Frustrated O(2) quantum rotors on the kagome lattice

Each site of the infinite kagome lattice (corner-sharing triangles) has a unit vector n with 2 components, whose squared angular momentum L² has levels l². A site has 4 neighbours.
H = ½ Σ L_i² + 2 Σ_⟨ij⟩ n_i·n_j.
Bound the ground-state energy per site, e.

Bounds are rounded outwards (lower ones down, upper ones up). Gaps come from the printed bounds.

Write the coupling as −4n·γn, where the matrix γ has −1/4 on bonds. Since (Σ n)² ≥ 0 on each triangle, −1 ≤ γ ≤ 1/2, and dropping L² gives e ≥ −2. Next give each bond the share |γ_ij| of its ends' kinetic energy. Its ground state is rotation invariant, and there it is |γ_ij| times the pendulum L² − 8 cos θ, with cos θ = −n_i·n_j, which is tridiagonal on the zonal harmonics C_l, since cos θ C_l = ½(C_(l+1) + C_|l−1|). Its off-diagonal entries are negative, so putting any positive numbers in place of the C_l bounds it by the least ratio of a row's value to its C_l. Successive ratios C_l/C_(l−1) = 0.758, 0.448, 0.283, 0.222, 1, 1, … give at least −6.072. The shares add up to ½ per site, so e ≥ −3.036.

Completing a square gives L_i² ≥ div F_i − F_i² for any tangent field F_i. For a matrix B = b(γ), let F_i be the part of (Bn)_i tangent to the sphere, and s = n_i·(Bn)_i. Then L_i² ≥ B_ii − s + s² − (Bn)_i², and s² − s ≥ −1/4. What is left of H is a quadratic form in unit vectors, which its extreme eigenvalue bounds, so
e ≥ ½ tr b − 1/8 − ½ max(b² + 8γ),
with the trace taken per site and the maximum over −1 ≤ γ ≤ 1/2. Closed walks give tr γ² = 4/4² = 1/4, tr γ³ = −4/4³ = −1/16, tr γ⁴ = 28/4⁴, tr γ⁵ = −60/4⁵ and tr γ⁶ = 264/4⁶, while tr γ = 0.
b = 1.39 − 2.09γ has tr b = 1.39 and b² + 8γ = 1.9321 + 2.1898γ + 4.3681γ² ≤ 4.12, so e ≥ −1.490.
b = 1.85 − 2.56γ − 1.15γ² has tr b = 1.5625 and b² + 8γ = 3.4225 − 1.472γ + 2.2986γ² + 5.888γ³ + 1.3225γ⁴ ≤ 4.08, so e ≥ −1.384.
b = 1.97 − 2.34γ − 1.77γ² − 0.93γ³ has tr b ≈ 1.58563 and b² + 8γ = 3.8809 − 1.2196γ − 1.4982γ² + 4.6194γ³ + 7.4853γ⁴ + 3.2922γ⁵ + 0.8649γ⁶ ≤ 4.059, so e ≥ −1.362.
The spherical model's b = √(4.041 − 8γ) has tr b ≥ 1.6168 by Gauss quadrature, so e ≥ −1.338.

From above, independent rotors with |ψ|² = exp(κ cos θ), about axes that sum to zero on each triangle, have ⟨cos θ⟩ = m(κ) = I₁(κ)/I₀(κ) and energy (1/8)κm − 2m². At κ = 4.1, m = 0.8673 and e ≤ −1.059. If |ψ|² is the distribution of the directions of correlated Gaussian vectors, the bound is only −0.833.

The table collects the lower bounds, by the degree of b. Gaps to −1.059 are relative to the best trial state's zero-point energy, −1.059 + 2 = 0.941.
method | e ≥ | gap | seconds
single bonds | −3.036 | 210% | –
degree 1 | −1.490 | 46% | 0.006
degree 2 | −1.384 | 35% | 0.009
degree 3 | −1.362 | 32% | 0.01
degree 5 | −1.343 | 30% | 0.05
degree 8 | −1.339 | 30% | 0.1
square root | −1.338 | 30% | 0.09
So −1.338 ≤ e ≤ −1.059. Second-order perturbation theory gives −(2 × 4)/2 ≈ −4.000, below the proved floor.

With the coupling scaled, and the better lower bound's gap relative to the size of the upper bound:
factor | e ≥ (bonds) | e ≥ (square root) | e ≤ | state | gap
1/8 | −0.190 | −0.077 | −0.031 | Gaussian | 148%
1/4 | −0.536 | −0.219 | −0.104 | Gaussian | 111%
1/2 | −1.327 | −0.562 | −0.352 | product | 60%
2 | −6.63 | −3.02 | −2.64 | product | 14%
4 | −14.05 | −6.57 | −6.06 | product | 8.4%
16 | −60.06 | −29.03 | −28.06 | product | 3.5%